A local average in the attractive lattice gas on a three-dimensional net with coordination 4 and 5

The infinite net has sites A, B, C and D in each cell (x,y,z). The bonds are A–B, A–B(−1,0,0), A–C(−1,0,−1), A–D, B–C, B–C(0,−1,0), B–D(0,0,−1), C–D, C–D(1,0,0) and their translates, where a bare letter means cell 0. Each site holds n = 0 or 1 particles. The Boltzmann weight has a factor (5/2)^(nᵢnⱼ) for each bond and (1/8)^nᵢ for each site. Bound ⟨nᵢ⟩ on site C, averaged over the lattice's symmetries, in any periodic Gibbs state.

Bounds are rounded outwards (lower ones down, upper ones up), and the gaps between them come from the printed numbers.

Averaging over lattice symmetries keeps a state Gibbs. In a Gibbs state any finite set of free sites has Boltzmann probabilities given its boundary (the Dobrushin–Lanford–Ruelle equations), but the boundary's distribution is unknown. So any quantity's average lies between its least and greatest conditional mean, and terms that average to zero by symmetry may be added to it first. The tables give these conditional means, with one boundary state for each distinct row of means, and in each ⟨X⟩ is the wanted average.

Let site 0 = B be free, with the boundary 1 = A, 2 = A(1,0,0), 3 = C, 4 = C(0,−1,0), 5 = D(0,0,−1). Take X = n₀ and Y = (n₃ + n₄)/2. By symmetry ⟨X⟩ = ⟨Y⟩.
boundary | odds 0:1 | X | Y | X + (1/3)(X − Y) | X + (1/4)(X − Y)
00000 | 8:1 | 1/9 | 0 | 4/27 | 0.139
00001 | 16:5 | 5/21 | 0 | 0.317 | 0.298
00010 | 16:5 | 5/21 | 1/2 | 0.151 | 0.173
00011 | 32:25 | 25/57 | 1/2 | 0.418 | 0.423
00110 | 32:25 | 25/57 | 1 | 0.251 | 0.298
00111 | 64:125 | 125/189 | 1 | 0.549 | 0.577
01001 | 32:25 | 25/57 | 0 | 0.585 | 0.548
01011 | 64:125 | 125/189 | 1/2 | 0.715 | 0.702
01111 | 128:625 | 625/753 | 1 | 0.773 | 0.788
11001 | 64:125 | 125/189 | 0 | 0.882 | 0.827
11011 | 128:625 | 625/753 | 1/2 | 0.940 | 5497/6024
11111 | 256:3125 | 0.924 | 1 | 0.899 | 0.905
X + (1/3)(X − Y) is least at 00000, so ⟨X⟩ ≥ 4/27. X + (1/4)(X − Y) is greatest at 11011, so ⟨X⟩ ≤ 5497/6024.

Using every such identity gives a linear program for the boundary states' probabilities. Each row below adds one set of free sites, which replaces any that it contains. Gaps are relative to |⟨nᵢ⟩|, which is 0.530 at the Monte Carlo estimate.
region added | unknowns | ⟨nᵢ⟩ ≥ | ⟨nᵢ⟩ ≤ | gap | time
each single site | 36 | 0.350 | 0.690 | 64% | 0.03 s
A, D | 48 | 0.381 | 0.665 | 54% | 0.03 s
C(−1,0,−1), A | 104 | 0.423 | 0.628 | 39% | 0.03 s
B(−1,0,0), A | 232 | 0.456 | 0.598 | 27% | 0.1 s
D(−1,0,−1), B(−1,0,0), A | 280 | 0.468 | 0.588 | 23% | 0.1 s
B(−1,0,0), A, D | 512 | 0.478 | 0.578 | 19% | 0.5 s
D(0,0,−1), A, B, A(1,0,0) | 544 | 0.481 | 0.575 | 18% | 0.4 s
D(0,0,−1), A, B, C, A(1,0,0) | 832 | 0.495 | 0.559 | 12% | 1 s
D(0,0,−1), A, B, D, A(1,0,0), D(1,0,0) | 1,664 | 0.500 | 0.554 | 10% | 10 s

In row 7, the range is [0.165, 0.861] from one region and its own symmetries alone, [0.451, 0.608] with identities between single sites and [0.469, 0.583] with those between pairs. With the weight (5/2)^(nᵢnⱼ) changed to w^(nᵢnⱼ), row 7 gives [0.132, 0.135] at w = 4/3, [0.164, 0.172] at w = 5/3, [0.987, 0.989] at w = 4 and [0.998, 0.999] at w = 6.